Zero-point energy of AsH₂ with the exact kinetic energy

In AsH₂, let ρ₁ and ρ₂ be the vectors from the central As to the two H atoms, in units of 1.529 Å, and θ the angle between them. Put uᵢ = 1/|ρᵢ|, zᵢ = 1 − uᵢ and d = cos θ + 0.014. With the commonest isotopes and the centre of mass removed, in cm⁻¹,

H = −7.155(∇₁² + ∇₂²) − (0.3102∇₁ + 0.3102∇₂)² + V₁ + V₂ + 7.155(u₁² + u₂²)(1240d² + 100d³) + W,
Vᵢ = 160000zᵢ² − 51000zᵢ³ + 30000zᵢ⁶,
W = −1200z₁z₂ − 3900(z₁u₁d + z₂u₂d).

The potential was fitted to B3LYP/def2-TZVPP gradients near equilibrium, except for the sixth powers, which were added to keep each Vᵢ above most of its quadratic term. The rounded numbers define H. Bound the lowest of its levels E₀ ≤ E₁ ≤ … with zero angular momentum and no exchange symmetry imposed. All claims are about this model, not about experiment.

Bounds, including any figure marked "at least", are rounded outwards (lower ones down, upper ones up), and the coefficients of inequalities in the safe direction. Gaps and percentages come from the printed bounds.

Three steps lead to a solvable operator below H. The term with the sum of gradients is the central As atom's kinetic energy, which is nonnegative and is dropped. By Sturm's theorem Vᵢ ≥ 131000zᵢ². And completing squares, −1200z₁z₂ ≥ −600(z₁² + z₂²) and −3900zᵢuᵢd ≥ −3800zᵢ² − 140·7.155uᵢ²d².

At zero angular momentum ψ depends only on the lengths ρᵢ and on c = cos θ, and on ρ₁ρ₂ψ each −∇ᵢ² acts as −∂²/∂ρᵢ² + uᵢ²L², with L² = −∂_c(1 − c²)∂_c. What is left therefore separates, since both bonds see the same angular operator L² + 1100d² + 100d³. Its lowest levels λ are at least 32.4, 97.66 and 161.85, as found in Legendre polynomials with the potential among high degrees replaced by its minimum.

Each bond is then a Kratzer problem k(−∂²/∂ρ² + λu²) + Dz², with levels D(1 − g/n²) for g = D/k and n = v + ½ + √(g + λ + ¼), v = 0, 1, …. For As–H, k = 7.155 and D = 131000 − 600 − 3800 = 126600, so g ≈ 17693.9 and the lowest has n − √g ≈ 0.622671 and an energy of at least 1176.97. Adding the two bonds' energies at the same λ, for quanta (v₁, v₂, angular), gives E₀ ≥ 2353.94 from (0, 0, 0), E₁ ≥ 3270.62 from (0, 0, 1), E₂ ≥ 4165.72 from (0, 0, 2) and E₃ ≥ 4210.1 from (0, 1, 0) (100 ms).

That bound on E₀ is 278 under the best upper bound below, or 11% of E₀. In the best trial state below (uncertified), the central atom's kinetic energy accounts for 17 of it, the lowered stretching curves for 191 and the cross terms for 57; the other 13 is gained by relaxing the state.

Now take ρ₁^149.5 exp(−149ρ₁) ρ₂^149.5 exp(−149ρ₂) (1 − cos θ)^18(1 + cos θ)^17 times a polynomial in ρ₁, ρ₂ and cos θ. All integrals are rational multiples of its norm (4.2 s). The Ritz energy ε is an upper bound, and with E₁ ≥ 3270.62 and the variance σ², Temple's lower bound is ε − σ²/(3270.62 − ε), provided that the denominator is positive.

degree | functions | ε | σ² | Temple's bound | gap/E₀
0 | 1 | 2637 | 7644 | 2624 | 0.49%
2 | 10 | 2632.2 | 1529 | 2629.7 | 0.095%
4 | 35 | 2631.876 | 26.82 | 2631.833 | 0.0016%
6 | 84 | 2631.8711 | 2.427 | 2631.8672 | 0.00015%
8 | 165 | 2631.87075 | 0.2821 | 2631.87030 | 1.7×10⁻⁵%
10 | 286 | 2631.87072 | 0.04312 | 2631.87065 | 2.7×10⁻⁶%

So 2631.87065 ≤ E₀ ≤ 2631.87072 for AsH₂. The harmonic frequencies of this H are 2158.5, 2150.0 and 1013.1, and half their sum, 2660.8, is too high by at least 28. The best state has ⟨zᵢ⟩ = 0.00987 and ⟨d⟩ = −8.8×10⁻⁵, uncertified.

Gaps and ratios use the printed bounds unless stated. Intermediate decimals and uncertified values are each rounded from full precision. The final lower bound is the row of degree 10.